An exciton moving across a magnetic field

An electron and a hole with mass ratio m_h/m_e = 3 have pseudomomentum K = 0.5 across a field B = 0.5, which puts their guiding centres K/B = 1 apart. In units with reduced mass and Coulomb coupling 1, their relative motion has H = ½(p + A)² + (3/128)(x − 1)² + (3/128)y² − 1/r, with A = (−0.125y, 0.125x, 0). Enclose E, the lowest level with even parity under z → −z, in the 3D continuum.

Bounds, including intermediate ones, are rounded outwards (lower ones down, upper ones up). Gaps and percentages come from the printed numbers.

Expanded, H = H₀ − 1/r with H₀ = ½p² + 0.03125ρ² − (3/64)x + 0.125L_z + 3/128, where ρ² = x² + y². Its normal modes have Ω⁴ − (5/32)Ω² + 0.002197 = 0, or Ω = 0.125 and 0.375, and motion along z is free. So its spectrum in the sector starts at E₀ = 0.25.

By the diamagnetic inequality, 0.475(p + A)² − 1/r ≥ −0.5/0.95. The rest of H is at least 0.0488, so E ≥ −0.4776. Giving 0.335p² to the attraction puts its level n = 1 at −0.5/0.67. Then H₀ − 0.335p² has Ω⁴ − 0.0725Ω² + 2.500e-5 = 0, or Ω = 0.01861 and 0.2686; and a classical minimum of −0.04907, so it's at least 0.0945. Together, E ≥ −0.6518. From above, the trial function e^(−λr) with nℓ, m = 1s, 0 has ⟨H⟩ = 0.5λ² − λ + 3/128 + 0.0625/λ², and λ = 1.1 gives E ≤ −0.4199.

To prove E ≥ ε, show that H − ε has no negative eigenvalue. For a share t of the kinetic energy, write H − ε = [t(p² + λ²)/2 − 1/r] + W. The bracket is diagonal in the Sturmians, which are Coulomb functions with the common exponent λ and ⟨1/r⟩ = 1. Its entries are tλn − 1, with n = radial nodes + ℓ + 1, so only the first few are negative. If W ≥ 0, then W ≥ WP(PWP)⁻¹PW for any projector P (Aronszajn), and with P on a few Sturmians that leaves a finite matrix. For one function φ, with w = ⟨s, Wφ⟩ on each Sturmian s, the determinant changes sign, so that one negative eigenvalue is lifted, if ⟨φ, Wφ⟩ + Σw²/(tλn − 1) < 0. Sturmians left out of a table have w = 0.

Take t = 0.69, λ = 1.2 and ε = −0.4326. Then H₀ − 0.345p² has Ω⁴ − 0.07Ω² + 1.40625e-5 = 0, or Ω = 0.0141941 and 0.264194; and a classical minimum of −69/1024, so it's at least 0.071811. That is at least ε + tλ²/2 = 0.0642, so W ≥ 0. For the single Sturmian φ with nℓ, m = 1s, 0, which L_z annihilates,
  Wφ = [0.372/r − 0.2639625 + 0.03125ρ² − (3/64)x]φ.
The table has each operator's element between s and φ at λ = 1. By scaling, w is their sum with the weights −0.2639625/1.2 ≈ −0.219969, 0.03125/1.2³ ≈ 0.0180845 and −0.046875/1.2² ≈ −0.0325521, plus 0.372 for s = φ.
s (nℓ, m) | overlap | ρ² | x | w | tλn − 1 | w²/(tλn − 1)
1s, 0 | 1 | 2 | 0 | 0.18820 | −0.172 | −0.20593
2s, 0 | −√2/2 | −3√2 | 0 | 0.078816 | 0.656 | 0.0094695
2p, 1 | 0 | 0 | −1 | 0.032552 | 0.656 | 0.00162
2p, −1 | 0 | 0 | 1 | −0.032552 | 0.656 | 0.00162
3s, 0 | 0 | 2√3 | 0 | 0.062647 | 1.484 | 0.0026446
3p, 1 | 0 | 0 | 1/2 | −0.016276 | 1.484 | 1.79e-4
3p, −1 | 0 | 0 | −1/2 | 0.016276 | 1.484 | 1.79e-4
3d, 0 | 0 | −√6 | 0 | −0.044298 | 1.484 | 0.00132
4s, 0 | 0 | −1 | 0 | −0.018085 | 2.312 | 1.41e-4
4d, 0 | 0 | 1 | 0 | 0.018085 | 2.312 | 1.41e-4
The last column and ⟨φ, Wφ⟩ = 0.18820 add up to −4.2e-4 < 0. That lifts the bracket's only negative entry, so E ≥ −0.4326.

A mixture φ = Σ c·s does better, at t = 0.52, λ = 1.5 and ε = −0.429. Then H₀ − 0.26p² has Ω⁴ − 0.09125Ω² + 2.0664e-4 = 0, or Ω = 0.04821 and 0.2982; and a classical minimum of −0.01325, so it's at least 0.15995. That covers ε + tλ²/2 = 0.156. With ⟨X⟩ for ⟨s, Xφ⟩ at λ = 1.5,
  w = ⟨s, Wφ⟩ = 0.72·n·c − 0.6725625⟨1⟩ + 0.03125⟨ρ²⟩ − 0.046875⟨x⟩, as L_z annihilates φ.
s (nℓ, m) | c | ⟨1⟩ | ⟨ρ²⟩ | ⟨x⟩ | w | tλn − 1 | w²/(tλn − 1)
1s, 0 | 5 | 3.805 | 4.220 | 0 | 1.173 | −0.22 | −6.254
2s, 0 | −1 | −3.6904 | −10.434 | 0 | 0.7160 | 0.56 | 0.9155
2p, 1 | 0 | 0 | 0 | −3.165 | 0.1484 | 0.56 | 0.039
2p, −1 | 0 | 0 | 0 | 3.165 | −0.1484 | 0.56 | 0.039
3s, 0 | 0 | 0.8165 | 10.94 | 0 | −0.2073 | 1.34 | 0.032
3p, 1 | 0 | 0 | 0 | 2.368 | −0.1110 | 1.34 | 0.0092
3p, −1 | 0 | 0 | 0 | −2.368 | 0.1110 | 1.34 | 0.0092
3d, 0 | 0 | 0 | −6.195 | 0 | −0.1936 | 1.34 | 0.028
4s, 0 | 0 | 0 | −5.253 | 0 | −0.1642 | 2.12 | 0.013
4p, 1 | 0 | 0 | 0 | −0.4969 | 0.02329 | 2.12 | 2.6e-4
4p, −1 | 0 | 0 | 0 | 0.4969 | −0.02329 | 2.12 | 2.6e-4
4d, 0 | 0 | 0 | 3.996 | 0 | 0.1249 | 2.12 | 0.0074
5s, 0 | 0 | 0 | 0.9370 | 0 | 0.02928 | 2.9 | 3.0e-4
5d, 0 | 0 | 0 | −0.7839 | 0 | −0.02450 | 2.9 | 2.1e-4
Here Σ cw = 5.149 and the last column sums to −5.161. Their total is negative, so E ≥ −0.429.

Now P takes all Sturmians with n ≤ N. The upper bound is Rayleigh–Ritz's in the same shells, with its own λ, and both are checked in interval arithmetic.
N | functions | λ | t | lower | upper | gap/binding | seconds, given λ
1 | 1 | 1.2 | 0.69 | −0.4323 | −0.4199 | 0.018 | 0.01
2 | 4 | 1.4 | 0.58 | −0.4277 | −0.4245 | 0.0047 | 0.01
3 | 10 | 1.2 | 0.69 | −0.42670 | −0.42621 | 7.2e-4 | 0.02
5 | 35 | 1.2 | 0.69 | −0.4265200 | −0.4265023 | 2.6e-5 | 0.02
7 | 84 | 1.5 | 0.52 | −0.42651102 | −0.42651031 | 1.0e-6 | 0.04
10 | 220 | 1.5 | 0.52 | −0.4265106134 | −0.4265106078 | 8.3e-9 | 0.2
The binding energy obeys 0.6765106078 ≤ E₀ − E ≤ 0.6765106134, and relative gaps use its lower end. The earlier lower bounds fall short of the best upper one by 7.6% (diamagnetic inequality), 33% (shared kinetic energy), 0.90% (one-function projection) and 0.37% (mixture).

Perturbation theory from −1/2 adds 0.0859375 at first order, and −0.01400 (ℓ = 0), −0.004944 (ℓ = 1) and −5/1536 (ℓ = 2) at second order. Its total, −0.43626, is below the best lower bound by 1.4% of the binding energy.

Keeping only the lowest angular momenta, at N = 5 and the same λ, with t searched afresh:
max ℓ | its weight in ψ at N = 10 (uncertified) | lower | upper
0 | 0.9936 | −0.4285 | −0.4225
1 | 0.0049 | −0.42698 | −0.4253
2 | 0.0014 | −0.426538 | −0.426457
3 | 3.6e-5 | −0.426525 | −0.426491

The best Ritz function's moments (uncertified), with the first trial's in brackets, are ⟨1/r⟩ ≈ 1.07 (1.10), ⟨x²⟩ ≈ 0.777 (0.826), ⟨y²⟩ ≈ 0.751 (0.826), ⟨z²⟩ ≈ 0.884 (0.826), ⟨x⟩ ≈ 0.118 (0) and ⟨L_z⟩ ≈ −0.00199 (0).

Varying K/B, which leaves E₀ the same:
K/B | binding at least | at most
0.1 | 0.69700 | 0.69701
0.6 | 0.68975 | 0.68976
1 | 0.67651 | 0.67652
1.3 | 0.66225 | 0.66226

The sector's lowest level of H + gx is concave in g, and its slope is the mean ⟨x⟩. So the chords between lower bounds at ±g and E ≤ −0.4265106078 enclose that mean.
g | lower at g | lower at −g | mean ≥ | ≤
0.01 | −0.4254611029 | −0.4278214340 | 0.104 | 0.132
0.001 | −0.4263940088 | −0.4266298299 | 0.1165 | 0.1193
0.0001 | −0.4264988355 | −0.4265224174 | 0.11772 | 0.11810
The exciton's velocity is dE/dK = 0.09375·(1 − ⟨x⟩), so 0.082678 ≤ dE/dK ≤ 0.082714, against 0.09375 without the field.